IMS localization for one electron and a row of nuclei

(a) One electron has H = −∇² − Σ2Zᵢ/rᵢ in Rydberg units, with fixed charges Z = (1, 1, 3) on a line at x = (0, 6, 9). Enclose its lowest energy E₀, without the nuclei's repulsion.
(b) As in (a), with x = (0, 12, 18).
(c) As in (a), with x = (0, 32, 48).

Bounds are rounded outwards (lower ones down, upper ones up), and each ramp's cost is rounded up. Percentage gaps come from the rounded numbers as printed.

(a) Sharing the kinetic energy in proportion to the charges gives the united atom's energy. The united atom gives E₀ ≥ −(1 + 1 + 3)² = −25. To use the distances, write H = ΣJHJ − Σ|∇J|² for cut-offs J on overlapping slabs, with ΣJ² = 1. A cosine ramp of width w costs π²/(4w²) < 5/(2w²), and a slab pays for its narrower ramp. With the kinetic energy a slab's own nucleus gives at least −Z², and each other one at least −2Z over its distance from the slab.

With the ramps on [9/2, 23/4] and [7, 33/4], the slabs give
  around x = 0: −1 − 8 − 24/13 − 8/5 = −809/65 > −12.45
  around x = 6: −1 − 4/9 − 8 − 8/5 = −497/45 > −11.05
  around x = 9: −9 − 2/7 − 2 − 8/5 = −451/35 > −12.89
and E₀ is at least the least of these.

The 1s state of charge Z has ⟨1/r⟩ = 1/R − (1/R + Z)e^(−2ZR) about a point at distance R. The 1s state at x = 9 gives E₀ ≤ −9 − 2/9 + 56e^(−54)/9 − 2/3 + 20e^(−18)/3 < −9.88.

So −12.89 ≤ E₀ ≤ −9.88, a gap of 30% of the upper bound's size.

(b) The united atom gives E₀ ≥ −(1 + 1 + 3)² = −25.

With the ramps on [10, 11] and [14, 17], the slabs give
  around x = 0: −1 − 2 − 6/7 − 5/2 = −89/14 > −6.36
  around x = 12: −1 − 1/5 − 6 − 5/2 = −97/10 = −9.7
  around x = 18: −9 − 1/7 − 1 − 5/18 = −1313/126 > −10.43
and E₀ is at least the least of these.

The 1s state at x = 18 gives E₀ ≤ −9 − 1/9 + 55e^(−108)/9 − 1/3 + 19e^(−36)/3 < −9.44.

So −10.43 ≤ E₀ ≤ −9.44, a gap of 10% of the upper bound's size.

(c) The united atom gives E₀ ≥ −(1 + 1 + 3)² = −25.

With the ramps on [19, 26] and [41, 47], the slabs give
  around x = 0: −1 − 1/3 − 3/11 − 5/98 = −5359/3234 > −1.658
  around x = 32: −1 − 2/19 − 6 − 5/72 = −9815/1368 > −7.175
  around x = 48: −9 − 2/41 − 2/9 − 5/72 = −9191/984 > −9.341
and E₀ is at least the least of these.

The 1s state at x = 48 gives E₀ ≤ −9 − 1/24 + 145e^(−288)/24 − 1/8 + 49e^(−96)/8 < −9.166.

So −9.341 ≤ E₀ ≤ −9.166, a gap of 1.9% of the upper bound's size.